Stretching zero-point energy of HCCCN

Consider the 4 bonds of HCCCN, leaving out all other motion: 1 is C–C (1.214 Å, a = 1.88 Å⁻¹); 2 is C–C (1.378 Å, a = 1.83 Å⁻¹); 3 is C–N (1.164 Å, a = 2.17 Å⁻¹); 4 is C–H (1.075 Å, a = 1.87 Å⁻¹). With Δrᵢ a bond's extension and aᵢ its Morse parameter, let xᵢ = aᵢΔrᵢ ∈ ℝ, pᵢ = −i∂/∂xᵢ and yᵢ = 1 − exp(−xᵢ). Wilson's kinetic matrix and B3LYP/def2-SVP force constants, rounded and without couplings under 0.4%, give symmetric matrices g and f. In cm⁻¹, H = p·gp + y·fy, with

p·gp = 9.93p₁² + 9.41p₂² + 12.3p₃² + 63.4p₄² − 9.7p₁p₂ − 9.9p₁p₄ − 11p₂p₃,
y·fy = 121000y₁² + 57600y₂² + 103000y₃² + 46100y₄² + 8800y₁y₂ − 4800y₁y₃ − 1500y₁y₄ + 7900y₂y₃.

Bound its lowest eigenvalue E. All claims are about this model, not about experiment.

Bounds, including any figure marked "at least", are rounded outwards (lower ones down, upper ones up); within lower bounds, ε and d·η/2 are rounded up. The percentages below come from the printed numbers.

Uncoupled, each bond would be a Morse oscillator with energy √(gᵢᵢfᵢᵢ) − gᵢᵢ/4, in all 1093.661 + 733.865 + 1122.492 + 1693.752 = 4643.770. Since |2gᵢⱼpᵢpⱼ| ≤ ε(gᵢᵢpᵢ² + gⱼⱼpⱼ²) for ε = |gᵢⱼ|/√(gᵢᵢgⱼⱼ), and likewise for f, paying for the cross terms leaves the shares (0.3, −0.014, 0.488, 0.802) of the gᵢᵢ and (0.914, 0.895, 0.926, 0.989) of the fᵢᵢ. With a share that is negative, this way of separating the bonds gives no useful bound.

Completing a square with any vector field F(x) gives p·gp ≥ div F − F·g⁻¹F. Take F = N(y − η) for a matrix N with diagonal d, so that div F = Σdᵢ(1 − yᵢ), and put η = f⁻¹d/2. What remains is a quadratic form, and

E ≥ tr N − d·η/2 whenever f − Nᵀg⁻¹N ⪰ 0.

For N = diag(564.9, 256.9, 713.4, 1517.6) that matrix has the pivots 69200, 40800, 23200, 1.89, and E ≥ 3052.8 − 14.68. The choice N = √(gf) makes the matrix vanish. Its trace is half the sum of the harmonic frequencies 922.1, 2186.8, 2395.7, 3470.8, which before their rounding is at least 4487.67. It has d = (1055.70, 634.56, 1092.77, 1704.64) and η = (0.00441, 0.00481, 0.00522, 0.0186), whose unrounded values give d·η/2 ≤ 22.53.

From above, take the product of exp(−bᵢ(1 − mᵢ)xᵢ + bᵢyᵢ), with b = (110.4, 78.24, 91.51, 26.97) and means ⟨y⟩ = m = (0.00454, 0.00568, 0.00535, 0.0186). Its energy is 2310.50 (kinetic) + 2310.05 (variances) + 23.47 (m·fm). Ritz's method multiplies it by polynomials in y. Each distance below is to the best opposite bound, 4465.14 or 4465.56, relative to the anharmonic correction 22.53.

method | bound | distance | time
N diagonal | ≥ 3038.12 | 6340% | 30 ms
N on bonds that meet (10 entries) | ≥ 4393.7 | 319% | 30 ms
N full (16 entries) | ≥ 4465.14 | 1.9% | 5 ms
degree 0 (1 function) | ≤ 4644.1 | 794% | 20 ms
degree 2 (15 functions) | ≤ 4486.9 | 97% | 30 ms
degree 4 (70 functions) | ≤ 4468.6 | 15% | 30 ms
degree 6 (210 functions) | ≤ 4466.02 | 3.9% | 40 ms
degree 8 (495 functions) | ≤ 4465.63 | 2.2% | 40 ms
degree 12 (1820 functions) | ≤ 4465.56 | 1.9% | 80 ms

So 4465.14 ≤ E ≤ 4465.56 for HCCCN, and the uncoupled value is too high by at least 170.

Forcing some entries of N to zero, and maximizing its trace again, shows what the 5 kinds of pair with the largest |NᵢⱼNⱼᵢ| are worth; the loss is the fall in the lower bound. Couplings are relative to the geometric mean of the diagonal, and the correlation of the y's is the Ritz state's.

pairs | bonds | in g | in f | correlation | loss
(2,3) | C–C, C–N | −0.511 | 0.051 | −0.314 | 430
(1,2) | C–C, C–C | −0.502 | 0.053 | −0.315 | 420
(1,4) | C–C, C–H | −0.197 | −0.010 | −0.095 | 240
(1,3) | C–C, C–N | 0 | −0.021 | −0.007 | 60
(2,4) | C–C, C–H | 0 | 0 | −0.014 | 3.9

For other masses, recalculate the full N, and the Ritz value at degree 12 with b and m adapted to the new g. A deuteron on bond 4 makes g₄₄ = 34.18 and 4007.57 ≤ E ≤ 4008.02.

Gaps and ratios use the printed bounds unless stated. Intermediate decimals and uncertified values are each rounded from full precision. The final lower bound is that of the full N, kept to eight decimals.